Which occupied and virtual blocks of T1 and T2 matter: three empty orbitals and three lone pairs of beryllium difluoride

Beryllium difluoride (BeF₂, SMILES F[Be]F, with its heavy atoms numbered from the left). It lies along z. We keep 6 electrons in 6 localized RHF/cc-pVDZ orbitals, and freeze the other 16. Filled in the mean field: 1 = px(F1), 2 = px(F3), 3 = py(F3). Empty: 4 = s(Be), 5 = px(Be), 6 = py(Be).

H = Σ h_pq E_pq + ½ Σ (pq|rs)(E_pq E_rs − δ_qr E_ps), where E_pq = a_p†a_q + b_p†b_q, and a and b annihilate up and down electrons. Our bounds are for this finite model, defined by these rounded integrals, with h_pq = h_qp, (pq|rs) = (qp|rs) = (rs|pq) and all others zero. All energies are in millihartree.
h11 = −2270, h22 = −3350, h33 = −3349, h44 = −1794, h55 = −1710, h66 = −1723, h12 = 12, h15 = 63, h25 = 325, h36 = 324
(11|11) = 838, (11|22) = 197, (11|33) = 197, (11|44) = 339, (11|55) = 340, (11|66) = 326, (22|22) = 838, (22|33) = 757, (22|44) = 339, (22|55) = 340, (22|66) = 326, (33|33) = 838, (33|44) = 339, (33|55) = 326, (33|66) = 340, (44|44) = 338, (44|55) = 340, (44|66) = 340, (55|55) = 365, (55|66) = 331, (66|66) = 365
(14|14) = 11, (15|15) = 45, (16|16) = 4, (23|23) = 40, (24|24) = 11, (25|25) = 45, (26|26) = 4, (34|34) = 11, (35|35) = 4, (36|36) = 45, (45|45) = 66, (46|46) = 66, (56|56) = 17
(11|12) = −7, (11|15) = −135, (11|25) = 19, (11|36) = 18, (22|12) = −7, (22|15) = 19, (22|25) = −135, (22|36) = −117, (33|12) = −6, (33|15) = 18, (33|25) = −117, (33|36) = −135, (44|12) = 1, (55|12) = 2, (55|15) = 6, (55|25) = 6, (55|36) = 1, (66|12) = 1, (66|15) = 1, (66|25) = 1, (66|36) = 6
(12|15) = 3, (12|25) = 3, (12|36) = 2, (13|23) = −1, (14|24) = 3, (14|45) = 13, (15|36) = −1, (16|23) = 1, (16|26) = 1, (16|35) = 1, (16|56) = 3, (23|26) = −9, (23|35) = −9, (23|56) = 7, (24|45) = 13, (25|36) = 36, (26|35) = 4, (26|56) = 3, (34|46) = 13, (35|56) = 3

We want the energy E of the lowest singlet to within 0.03, using only some blocks of the three-index conditions. A block takes each factor from one class of the mean field's orbitals: occupied (o), {1,2,3}; virtual (v), {4,5,6}. The variational 2-RDM (two-electron reduced density matrix) lower bound, or bootstrap, is a semidefinite program. Its unknowns are the one- and two-body moments (expectation values), and it minimizes ⟨H⟩ under conditions that the true state meets. The moments that it finds, the minimizer, need not be those of any state. They can be taken real, and averaged over spin rotations and the changes of orbitals' signs that leave H unchanged. We start with the sum rules ⟨N⟩ = 6, ⟨E_pq N⟩ = 6⟨E_pq⟩ and ⟨S²⟩ = 0, and with ⟨O†O⟩ ≥ 0 for every O that removes two electrons (the P condition), adds two (Q) or moves one (G). At each step we try further conditions, shortlist them, and from that list keep the cheapest that meets the target, or else the cheapest that gains at least nine tenths as much as the best. A new block can be a matrix of its own, or share one with other blocks, which adds the entries between them. If it joins the last matrix that we kept, we count only the rise in cost.

For orbital 1, say, α1 = a1†a1, β1 = b1†b1, α1′ = 1 − α1, n1 = E11, m1 = 2 − n1, and d1 projects on double occupation. A configuration lists the number of electrons in each orbital. The upper bound comes from a trial state, here the lowest singlet eigenvector, at −10907.366. Its main configurations, with their weights rounded down, are 222000 99.4%, 211011 0.21%, 220002 0.08%, 202020 0.08%, 022020 0.08%, 221001 0.03%. Numbers are computed in floating point unless they are called proved. Proved bounds are rounded outwards. Unproved energies and gains can be off by 1 in their last digit, as we round them so that they add up. Working uses the printed numbers, an expectation value given without working uses the unrounded moments, and a 0 may be a small number rounded.

Step 1. P, Q and G give −10908.459, which leaves a gap of 1.093. We show a few of the moments, rounded, in units of 10⁻⁵. We mostly pick ones that differ a lot from the trial state's, or that a test below depends on.
moment | meaning | trial state | minimizer
m1m2 | holes in px(F1) times holes in px(F3) | 4 | 451
m1m3 | holes in px(F1) times holes in py(F3) | 4 | 648
m1n4 | holes in px(F1) times electrons in s(Be) | 21 | 491
m1n5 | holes in px(F1) times electrons in px(Be) | 344 | 699
m1n6 | holes in px(F1) times electrons in py(Be) | 6 | 645
E21² | a pair from px(F1) to px(F3) | 169 | 193
E51² | a pair from px(F1) to px(Be) | −5695 | −7970
Against the trial state, the minimizer changes the terms of H that move no electrons by +1.30. Among the others, it saves most on moving a pair from px(F1) to px(Be) (−1.02), then two electrons from px(F3) and py(F3) to px(Be) and py(Be) (−0.92).
With K = n4 + n5 + n6 electrons excited, ⟨K(K − 1)⟩/⟨K⟩ would be 1 for double excitations alone. It is 0.96 in the trial state and 2.41 in the minimizer, whose excitations come in larger bunches.

To find the numbered tests, we scan thousands of simple three-index inequalities at the minimizer, and pick a few that it breaks, favouring short ones with a large estimated gain.

Erdahl's T1 condition is ⟨O†O + OO†⟩ ≥ 0 for any sum O of products of three annihilators. The three-body terms cancel.
(1) This tests the amplitude for moving an electron from px(F1) to px(Be) with the T1 operators u = a1a4b5 and v = a1b1a4, writing (u,v) for ⟨u†v + vu†⟩.
(u,u) = ⟨α1α4β5 + α1′α4′β5′⟩ = ⟨α1′ − α1′α4 − α1′β5 + α4β5⟩ = 197 − 127 − 168 + 72 = −26, which is already impossible
(v,v) = ⟨α1β1α4 + α1′β1′α4′⟩ = ⟨α4 + α1′β1′ − α1′α4 − β1′α4⟩ = 137 + 172 − 127 − 119 = 63
(u,v) = ⟨b5†b1α1′ − b5†b1α4⟩ = −49 − 8 = −57
For O = 3u + v, (O,O) = 9(−26) + 63 + 6(−57) = −513, which is impossible. The trial state gives 17.3.

T2 is like T1, but for products of a creator followed by two annihilators.
(2) This tests the amplitude for moving a pair from px(F1) to px(F3) with the T2 operators u = b1†a2a5 and v = b2†a1a5.
(u,u) = ⟨β1′α2α5 + β1α2′α5′⟩ = ⟨α2′ − β1′α2′ + β1′α5 − α2′α5⟩ = 272 − 113 + 168 − 264 = 63
(v,v) = ⟨α1β2′α5 + α1′β2α5′⟩ = ⟨α1′ − α1′β2′ − α1′α5 + β2′α5⟩ = 197 − 113 − 182 + 136 = 38
(u,v) = ⟨−a2†b2†b1a1⟩ = −96
For O = u + v, (O,O) = 63 + 38 + 2(−96) = −91, which is impossible. The trial state gives 10.3.

A condition's cost is its number of Lagrange multipliers: one for an equation or inequality, and r(r + 1)/2 for each spin block with r rows, which makes 2034 for P, Q and G. Its least eigenvalue is that of its matrix at the current minimizer, in the moments' units, with a row for each distinct product of operators. Its gain is the rise in the bound when we add it and solve again.
condition | cost | least eigenvalue | gain
T1 on ooo | 37 | 99405 | 0.000
T1 on oov | 423 | −53 | 0.410
T1 on ovv | 423 | −60 | 0.280
T1 on vvv | 37 | 99471 | 0.000
T2 on o†oo | 423 | −87 | 0.247
T2 on o†ov | 1863 | −98 | 0.506
T2 on o†vv | 423 | 99441 | 0.000
T2 on v†oo | 423 | 99412 | 0.000
T2 on v†ov | 1863 | −71 | 0.267
T2 on v†vv | 423 | −46 | 0.060
We keep T2 on o†ov, and the gap falls to 0.587.

Step 2. The unit is now 10⁻⁴.
moment | meaning | trial state | minimizer
d5 | px(Be) doubly occupied | 17 | 20
m1m3 | holes in px(F1) times holes in py(F3) | 0 | 43
m1n4 | holes in px(F1) times electrons in s(Be) | 2 | 30
m1n6 | holes in px(F1) times electrons in py(Be) | 1 | 44
E52E63 | electrons from px(F3) to px(Be) and from py(F3) to py(Be) | −920 | −1019
⟨K(K − 1)⟩/⟨K⟩ is 1.96, against 0.96 in the trial state.

(3) This tests the amplitude for moving an electron from px(F1) to px(Be) with the T1 operators u = a1a4b5, v = a1b1a4 and w = b1a4a5.
(u,u) = ⟨α1α4β5 + α1′α4′β5′⟩ = ⟨α1′ − α1′α4 − α1′β5 + α4β5⟩ = 17 − 8 − 14 + 5 = 0
(v,v) = ⟨α1β1α4 + α1′β1′α4′⟩ = ⟨α4 + α1′β1′ − α1′α4 − β1′α4⟩ = 9 + 14 − 8 − 7 = 8
(w,w) = ⟨β1α4α5 + β1′α4′α5′⟩ = ⟨β1′ − β1′α4 − β1′α5 + α4α5⟩ = 17 − 7 − 14 + 6 = 2
(u,v) = ⟨b5†b1α1′ − b5†b1α4⟩ = −5 − 1 = −6
(u,w) = ⟨−a1†b5†b1a5⟩ = −2
(v,w) = ⟨−a5†a1β1′ + a5†a1α4⟩ = −(−5) + 1 = 6
For O = 4u + 2v − w, (O,O) = 16(0) + 4(8) + 2 + 16(−6) − 8(−2) − 4(6) = −70, which is impossible. The trial state gives 7.

(4) This tests the amplitude for moving an electron from px(F1) to px(Be) with the T2 operators u = b5†a2a5, v = b1†a2a5 and w = b2†a1a5.
(u,u) = ⟨α2α5β5′ + α2′α5′β5⟩ = ⟨α5 − α2′α5 + α2′β5 − α5β5⟩ = 33 − 25 + 12 − 20 = 0
(v,v) = ⟨β1′α2α5 + β1α2′α5′⟩ = ⟨α2′ − β1′α2′ + β1′α5 − α2′α5⟩ = 25 − 7 + 14 − 25 = 7
(w,w) = ⟨α1β2′α5 + α1′β2α5′⟩ = ⟨α1′ − α1′β2′ − α1′α5 + β2′α5⟩ = 17 − 7 − 15 + 12 = 7
(u,v) = ⟨b5†b1α2′ − b5†b1α5⟩ = 2 − (−4) = 6
(u,w) = ⟨−a1†b5†b2a2⟩ = −2
(v,w) = ⟨−a2†b2†b1a1⟩ = −7
For O = 4u − 2v − w, (O,O) = 16(0) + 4(7) + 7 − 16(6) − 8(−2) + 4(−7) = −73, which is impossible. The trial state gives 2.9.

From here on we list a block on its own only if its least eigenvalue is negative, and among the six lowest for single blocks. We try only a few shared matrices: up to five that add a block to the last matrix that we kept and, from step 3, up to two that pair new blocks of the other type, T1 or T2. Where there are more to choose from, we compare their least eigenvalues, and favour low ones. We solve with 14 conditions, and list 9.
condition | cost | least eigenvalue | gain
T1 on oov | 423 | −0.61 | 0.007
T1 on ovv | 423 | −2.5 | 0.036
T2 on v†ov | 1863 | −2.8 | 0.035
T2 on v†vv | 423 | −2.8 | 0.014
T2 on o†ov and o†oo in one matrix | 2124 | −4.2 | 0.198
T2 on o†ov and o†vv in one matrix | 2124 | −0.86 | 0.030
T2 on o†ov and v†oo in one matrix | 2124 | −14 | 0.379
T2 on o†ov and v†ov in one matrix | 5508 | −4.4 | 0.285
T2 on o†ov and v†vv in one matrix | 2124 | −3.2 | 0.043
The last addition has cut the gain of T1 on oov from 0.410 to 0.007. We keep T2 on o†ov and v†oo in one matrix, and the gap falls to 0.208.

Step 3. The unit is now 10⁻⁵.
moment | meaning | trial state | minimizer
d4 | s(Be) doubly occupied | 14 | 39
n4 | electrons in s(Be) | 28 | 83
m1m3 | holes in px(F1) times holes in py(F3) | 4 | 93
m1n4 | holes in px(F1) times electrons in s(Be) | 21 | 85
E63² | a pair from py(F3) to py(Be) | −5773 | −6082
⟨K(K − 1)⟩/⟨K⟩ is 1.24, against 0.96 in the trial state.

(5) This tests the amplitude for moving an electron from px(F1) to px(Be) with the T1 operators u = a1a4b5, v = a1b1a4 and w = a1b4a5.
(u,u) = ⟨α1α4β5 + α1′α4′β5′⟩ = ⟨α1′ − α1′α4 − α1′β5 + α4β5⟩ = 107 − 22 − 94 + 10 = 1
(v,v) = ⟨α1β1α4 + α1′β1′α4′⟩ = ⟨α4 + α1′β1′ − α1′α4 − β1′α4⟩ = 42 + 93 − 22 − 20 = 93
(w,w) = ⟨α1β4α5 + α1′β4′α5′⟩ = ⟨α1′ − α1′β4 − α1′α5 + β4α5⟩ = 107 − 20 − 102 + 10 = −5, which is already impossible
(u,v) = ⟨b5†b1α1′ − b5†b1α4⟩ = −30 − 4 = −34
(u,w) = ⟨−a4†b5†b4a5⟩ = 7
(v,w) = ⟨a5†b4†b1a4⟩ = −2
For O = 3u + v − w, (O,O) = 9(1) + 93 + (−5) + 6(−34) − 6(7) − 2(−2) = −145, which is impossible. The trial state gives 18.

(6) This tests a diagonal element of T2 on px(F3) and s(Be), with u = b4†a2a4.
(u,u) = ⟨α2α4β4′ + α2′α4′β4⟩ = ⟨α4 − α2′α4 + α2′β4 − α4β4⟩ = 42 − 31 + 22 − 39 = −6, which is impossible. The trial state gives 0.

We solve with 14 conditions, and list 10.
condition | cost | least eigenvalue | gain
T1 on oov | 423 | −3.7 | 0.003
T1 on ovv | 423 | −10 | 0.013
T2 on v†ov | 1863 | −11 | 0.012
T2 on v†vv | 423 | −12 | 0.004
T2 on o†ov, v†oo and o†oo in one matrix | 2934 | −20 | 0.147
T2 on o†ov, v†oo and o†vv in one matrix | 2934 | −14 | 0.042
T2 on o†ov, v†oo and v†ov in one matrix | 7209 | −17 | 0.144
T2 on o†ov, v†oo and v†vv in one matrix | 2934 | −19 | 0.058
T1 on oov and ovv in one matrix | 1656 | −19 | 0.054
T1 on ovv and vvv in one matrix | 685 | −15 | 0.022
We keep T2 on o†ov, v†oo and o†oo in one matrix, and the gap falls to 0.061.

Step 4.
moment | meaning | trial state | minimizer
n4 | electrons in s(Be) | 28 | 50
m1m3 | holes in px(F1) times holes in py(F3) | 4 | 39
m1n4 | holes in px(F1) times electrons in s(Be) | 21 | 48
m1n5 | holes in px(F1) times electrons in px(Be) | 344 | 360
E63² | a pair from py(F3) to py(Be) | −5773 | −5921
Against the trial state, the minimizer changes the terms of H that move no electrons by +0.141. Among the others, it saves most on moving a pair from py(F3) to py(Be) (−0.067), then a pair from px(F3) to s(Be) (−0.044), then an electron from py(F3) to py(Be) (−0.031).

(7) This tests the amplitude for moving an electron from px(F1) to px(Be) with the T1 operators u = a1a4b5, v = a1b4a5 and w = a1b1a4.
(u,u) = ⟨α1α4β5 + α1′α4′β5′⟩ = ⟨α1′ − α1′α4 − α1′β5 + α4β5⟩ = 100 − 13 − 86 + 3 = 4
(v,v) = ⟨α1β4α5 + α1′β4′α5′⟩ = ⟨α1′ − α1′β4 − α1′α5 + β4α5⟩ = 100 − 11 − 94 + 3 = −2, which is already impossible
(w,w) = ⟨α1β1α4 + α1′β1′α4′⟩ = ⟨α4 + α1′β1′ − α1′α4 − β1′α4⟩ = 25 + 89 − 13 − 11 = 90
(u,v) = ⟨−a4†b5†b4a5⟩ = 2
(u,w) = ⟨b5†b1α1′ − b5†b1α4⟩ = −27 − 1 = −28
(v,w) = ⟨a5†b4†b1a4⟩ = 0
For O = 3u − 2v + w, (O,O) = 9(4) + 4(−2) + 90 − 12(2) + 6(−28) − 4(0) = −74, which is impossible. The trial state gives 19.9.

We solve with 12 conditions, and list 9.
condition | cost | least eigenvalue | gain
T1 on oov | 423 | −1.4 | 0.000
T1 on ovv | 423 | −3.4 | 0.006
T2 on v†ov | 1863 | −3.5 | 0.005
T2 on v†vv | 423 | −4.2 | 0.002
T2 on o†ov, v†oo, o†oo and o†vv in one matrix | 3744 | −5.6 | 0.014
T2 on o†ov, v†oo, o†oo and v†ov in one matrix | 8910 | −8.8 | 0.030
T2 on o†ov, v†oo, o†oo and v†vv in one matrix | 3744 | −5.2 | 0.026
T1 on ovv and vvv in one matrix | 685 | −6.5 | 0.009
T1 on oov and ovv in one matrix | 1656 | −6.5 | 0.012
We keep T2 on o†ov, v†oo, o†oo and v†ov in one matrix, and the gap falls to 0.031.

Step 5.
moment | meaning | trial state | minimizer
m1m3 | holes in px(F1) times holes in py(F3) | 4 | 21
m1n6 | holes in px(F1) times electrons in py(Be) | 6 | 21
m3n4 | holes in py(F3) times electrons in s(Be) | 15 | 22
m3n6 | holes in py(F3) times electrons in py(Be) | 624 | 639
E63² | a pair from py(F3) to py(Be) | −5773 | −5861

(8) This tests the amplitude for moving two electrons from px(F3) and px(Be) to py(F3) and py(Be) with the T1 operators u = a3b4a6 and v = a2b4a5.
(u,u) = ⟨α3β4α6 + α3′β4′α6′⟩ = ⟨α3′ − α3′β4 − α3′α6 + β4α6⟩ = 227 − 6 − 224 + 2 = −1, which is already impossible
(v,v) = ⟨α2β4α5 + α2′β4′α5′⟩ = ⟨α2′ − α2′β4 − α2′α5 + β4α5⟩ = 224 − 8 − 216 + 3 = 3
(u,v) = ⟨a3†a6†a5a2⟩ = −1
For O = 2u + v, (O,O) = 4(−1) + 3 + 4(−1) = −5, which is impossible. The trial state gives 1.2.

We solve with 10 conditions, and list 7.
condition | cost | least eigenvalue | gain
T1 on oov | 423 | −1.0 | 0.000
T1 on ovv | 423 | −1.2 | 0.000
T2 on v†vv | 423 | −0.16 | 0.000
T2 on o†ov, v†oo, o†oo, v†ov and o†vv in one matrix | 5445 | −2.1 | 0.021
T2 on o†ov, v†oo, o†oo, v†ov and v†vv in one matrix | 5445 | −2.2 | 0.015
T1 on oov and ovv in one matrix | 1656 | −1.2 | 0.000
T1 on ovv and vvv in one matrix | 685 | −1.2 | 0.000
We keep T2 on o†ov, v†oo, o†oo, v†ov and o†vv in one matrix, and the gap falls to 0.010.

T2′ extends T2 by letting each of its two squares add its own single annihilators, on any of the same orbitals, to O.
These five additions cost 21276, and meet the target. For comparison, P, Q and G would leave 0.115 with all of T1 at a cost of 2695, or 0.005 with all of T2′ at a cost of 30201.

For the conditions that we kept, the Lagrange multipliers write H as a constant plus terms with nonnegative expectation values (a sum-of-squares certificate, too long to print). Rounding them and the trial state, checking in exact arithmetic and rounding the result outwards proves −10907.377 ≤ E ≤ −10907.366.
Evaluating the certificate in the trial state shows where the remaining gap is, rounded so as to add up: 0.001 in P, 0.001 in Q, 0.001 in G and 0.007 in T2 on o†ov, v†oo, o†oo, v†ov and o†vv in one matrix.